Bounds on the magnetization curve of the mixed-spin (1/2, 1) Heisenberg antiferromagnet on the bond-decorated trellis lattice, J = (1, 1/2, 1/4)

Spins 1/2 (A, C and D sites) and 1 (B sites) sit on the infinite trellis lattice with an extra site on every bond. Its 2D cell has seven sites (A1, A2, B1, B2, C1, C2, D), and B2(1,0) is B2 shifted by (1,0) cells. Each cell's ten bonds form three symmetry classes:
class 1, J₁ = 1: A1–B2, A1–B2(1,0), A2–B1, A2–B1(−1,0) (making chains)
class 2, J₂ = 1/2: A1–C1, A1–C2, A2–C1, A2–C2(−1,0) (making chains)
class 3, J₃ = 1/4: A1–D, A2–D(0,−1) (making three-site paths)
H = Σ J Sᵢ·Sⱼ − h Σ Sᶻᵢ counts each bond once, with ħ = 1. Bound the ground-state energy per site e at every h ≥ 0, and the field h* at which all spins become polarized.

Decimal bounds and ranges are rounded outwards (lower ends down, upper ends up). Gaps come from the rounded bounds.

Let c₁, c₂, c₃ be the mean of ⟨S·S⟩ over each class, and m that of ⟨Sᶻ⟩, which by site letter is m = (2/7)m(A) + (2/7)m(B) + (2/7)m(C) + (1/7)m(D). Then e = (4/7)c₁ + (2/7)c₂ + (1/14)c₃ − hm. A piece with total spin T has Tᶻ ≤ T, so any rising line under its levels, plotted against T, is an operator inequality in Tᶻ. Averaged over the piece's symmetry copies, it holds for these means in any state. S₁, S₂, … are a piece's spins as listed, and a sum of spins shares its letter with its quantum number.

The bond A1–B2 has levels −1, 1/2 at T = 1/2, 3/2, so c₁ ≥ max[−1, (3/2)m(A) + (3/2)m(B) − 7/4].
The bond A1–C1 has levels −3/4, 1/4 at T = 0, 1, so c₂ ≥ max[−3/4, m(A) + m(C) − 3/4].
The bond A1–D likewise gives c₃ ≥ max[−3/4, m(A) + m(D) − 3/4].
(a) On the three-arm star {A1, C1, B2, B2(1,0)}, K = S₂+S₃+S₄ and T = S₁+K give S₁·K = (1/2)T(T+1) − (1/2)K(K+1) − 3/8. Its lowest level for each T is −3/4, −5/4, −7/4, 5/4 at T = 0, 1, 2, 3, and Tᶻ averages to m(A) + 2m(B) + m(C). So
  2c₁ + c₂ ≥ max[−7/4, 3m(A) + 6m(B) + 3m(C) − 31/4].
(b) On the three-arm star {A1, C1, C2, B2}, K = S₂+S₃+S₄ and T = S₁+K give S₁·K = (1/2)T(T+1) − (1/2)K(K+1) − 3/8. Its lowest level for each T is −1, −3/2, 1 at T = 1/2, 3/2, 5/2, and Tᶻ averages to m(A) + m(B) + 2m(C). So
  c₁ + 2c₂ ≥ max[−3/2, (5/2)m(A) + (5/2)m(B) + 5m(C) − 21/4].
(c) On the two-arm star {A1, D, B2}, K = S₂+S₃ and T = S₁+K give S₁·K = (1/2)T(T+1) − (1/2)K(K+1) − 3/8. Its lowest level for each T is −3/4, −5/4, 3/4 at T = 0, 1, 2, and Tᶻ averages to m(A) + m(B) + m(D). So
  c₁ + c₃ ≥ max[−5/4, 2m(A) + 2m(B) + 2m(D) − 13/4].

Minimizing e under these, with c₁ ≤ 1/2, c₂ ≤ 1/4, c₃ ≤ 1/4, |m(A)| ≤ 1/2, |m(B)| ≤ 1, |m(C)| ≤ 1/2 and |m(D)| ≤ 1/2, gives a broken line:
h | optimal c₁, c₂, c₃ | optimal m(A), m(B), m(C), m(D) | e ≥
0 to 5/12 | −2/3, −5/12, −7/12 | −1/6, 8/9, 7/18, 5/18 | −13/24 − (5/14)h
5/12 to 1 | −11/14, −5/28, −13/28 | −3/14, 6/7, 1/2, 5/14 | −209/392 − (37/98)h
1 to 29/8 | −11/14, −5/28, −5/28 | −3/14, 6/7, 1/2, 1/2 | −201/392 − (39/98)h
above 29/8 | 1/2, 1/4, 1/4 | 1/2, 1, 1/2, 1/2 | 3/8 − (9/14)h
As e is concave in h, and its slope is at least −9/14, only the corners need proof, each by a positive combination of the inequalities:
  h = 0: e = (5/21)(2c₁ + c₂) + (1/42)(c₁ + 2c₂) + (1/14)(c₁ + c₃) ≥ −5/12 − 1/28 − 5/56 = −13/24
  h = 5/12: e = (5/21)(2c₁ + c₂) + (1/84)(2c₁ + 4c₂ − 5m(A) − 5m(B) − 10m(C)) + (1/24)(c₁ + c₃) + (5/168)(c₁ + c₃ − 2m(A) − 2m(B) − 2m(D)) ≥ −5/12 − 1/8 − 5/96 − 65/672 = −29/42
  h = 1: e = (3/28)(−m(C)) + (1/56)(2c₁ − 3m(A) − 3m(B)) + (3/14)(2c₁ + c₂) + (1/56)(2c₁ + 4c₂ − 5m(A) − 5m(B) − 10m(C)) + (1/14)(c₁ + c₃ − 2m(A) − 2m(B) − 2m(D)) ≥ −3/56 − 1/16 − 3/8 − 3/16 − 13/56 = −51/56
  h = 29/8: e = (9/28)(−m(C)) + (3/8)(−m(D)) + (5/28)(2c₁ − 3m(A) − 3m(B)) + (1/14)(2c₁ + 4c₂ − 5m(A) − 5m(B) − 10m(C)) + (1/14)(c₁ + c₃ − 2m(A) − 2m(B) − 2m(D)) ≥ −9/56 − 3/16 − 5/8 − 3/4 − 13/56 = −219/112

Trial states give upper bounds. In the cone state the spins have azimuth 0° at A1, 0° at A2, 180° at B1, 180° at B2, 180° at C1, 180° at C2, 180° at D in every cell, and one polar angle θ. So e ≤ −(3/8) sin²θ + (3/8) cos²θ − (9/14)h cos θ, which is least at cos θ = (3/7)h, up to 1.
State 1 has A1 and A2 down and the rest up: c₁ = −1/2, c₂ = −1/4, c₃ = −1/4 and m = 5/14, so e ≤ −3/8 − (5/14)h.
State 2 has all spins up: c₁ = 1/2, c₂ = 1/4, c₃ = 1/4 and m = 9/14, so e ≤ 3/8 − (9/14)h.

The pieces are added one at a time below. Gaps are relative to 0.375, the size of the trial energy at h = 0. The last column is what the inequalities allow once e is at most the trial energy, before that is rounded.
h | e ≥ from bonds | with (a) | with (b) | with (c) | e ≤ | gap | m over its saturated value
0 | −0.840 | −0.554 | −0.554 | −0.542 | −0.375 (state 1) | 45% | ≤ 0.68
1 | −1.197 | −0.940 | −0.932 | −0.911 | −0.732 (state 1) | 48% | 0.29 to 0.73
2 | −1.554 | −1.354 | −1.330 | −1.309 | −1.089 (state 1) | 59% | 0.42 to 0.83
3 | −1.911 | −1.768 | −1.728 | −1.707 | −1.553 (state 2) | 41% | 0.52 to 1.00

Above h = 29/8 the lower bound equals the polarized state's energy, so h* ≤ 29/8. The cone is lower than that state up to h = 7/3. Small tilts εu, with u = 5, 5, −2, −2, −1, −1, 0 on A1, A2, B1, B2, C1, C2, D, do better. As Σ(uᵢ − uⱼ)² is 196, 144 and 50 by class, they change a cell's energy by ε²/2 times hΣSᵢuᵢ² − ΣJSᵢSⱼ(uᵢ − uⱼ)² = 34h − 953/8, which is negative for h < 953/272. So 3.503 ≤ h* ≤ 3.625.